Is there a gap in a chain that penalizes one entangled pair state?

Each site of an infinite chain has the states |0⟩, |1⟩, |2⟩, and H = Σhᵢ, where hᵢ acts on 2 consecutive sites as P₁, the projector on
P₁: 3|01⟩ + 3|10⟩ + |22⟩
Bound Δ, the infimum of the positive spectrum over all finite defects and domain walls between zero-energy states.

Lower bounds on the levels εₘ are rounded down. The factor after “at least” comes from the printed bounds, and is rounded down.

The moves conserve the count 2N(1) + N(2). Up to period 3, the repeating patterns on which no term acts are 0, 1, 02, 12, 002 and 112.

Upper bounds. H maps a finite defect in such patterns only to other shapes and positions of it, and any positive level among these is at least Δ (z is the Bloch phase per step, tried at ±1). A search of hundreds of defects for low levels gave these examples:
- …0202 2 2020…, …2020 1 0202…, …2020 01 2020… and …0202 10 0202… form a closed class, which travels in steps of 2. On it 19H = [[2,3+3z⁻¹,3,3], [3+3z,18,9,9z], [3,9,9,0], [3,9z⁻¹,0,9]]. At z = 1 there are 2 zero modes, and the next level is 9/19.
- …000 1 000… and …000 22 000… form a closed class, which travels in steps of 1. On it 19H = [[18+9z+9z⁻¹,3+3z⁻¹], [3+3z,1]]. At z = −1 there is 1 zero mode, and the next level is 1/19.

On 3 sites, h₁+h₂ splits the strings on which it acts into connected classes:
001 010 022 100 220 (and 1 more with this spectrum): [[9,9,3,0,0], [9,18,3,9,3], [3,3,1,0,0], [0,9,0,9,3], [0,3,0,3,1]]/19, eigenvalues 0 (×3), 10/19, 28/19
012 102 201 210 222: [[9,9,0,0,3], [9,9,0,0,3], [0,0,9,9,3], [0,0,9,9,3], [3,3,3,3,2]]/19, eigenvalues 0 (×3), 18/19, 20/19

Lower bounds. Let εₘ be the least nonzero level of m consecutive terms with open ends. Terms more than 1 apart commute, so their products are ≥ 0, and ‖h‖ ≤ 1. Squaring the block and adding its translates, as Knabe did, then gives Δ ≥ (mεₘ − 1)/(m − 1). A semidefinite program also finds a γ for which H² − γH splits into positive m-term pieces and positive distant products, so Δ ≥ γ.
m | largest matrix | εₘ ≥ | in the class of | Knabe | unknowns in the program | γ | seconds
2 | 5 | 10/19 | 001 | 1/19 | 1 | 1/19 | 0.02
3 | 15 | 0.3301 | 0001 | none | – | not run | <0.01
4 | 29 | 0.2335 | 00001 | none | – | not run | 0.02
5 | 87 | 0.1795 | 000001 | none | – | not run | 0.06
6 | 181 | 0.1464 | 0000001 | none | – | not run | 0.2

A short certificate, checked exactly, is M = {h₁,h₂} + (9/19)h₁ + (9/19)h₂ ≥ 0, with h² = h. The anticommutators have total weight 1 at distance 1, as in H², and farther terms commute and have products ≥ 0. So the translates of M add up to at most H² − (1/19)H, and Δ ≥ 1/19. On each class of connected states on which a term acts, M is
001 010 022 100 220 (and 1 more with this spectrum): [[81,162,27,81,27], [162,324,54,162,54], [27,54,9,27,9], [81,162,27,81,27], [27,54,9,27,9]]/361, eigenvalues 0 (×4), 504/361
012 102 201 210 222: [[81,81,9,9,30], [81,81,9,9,30], [9,9,81,81,30], [9,9,81,81,30], [30,30,30,30,20]]/361, eigenvalues 0 (×3), 144/361, 200/361

The certificate meets the last defect's level, so Δ = 1/19 exactly. The level ε₆ exceeds Δ by a factor of at least 2.7.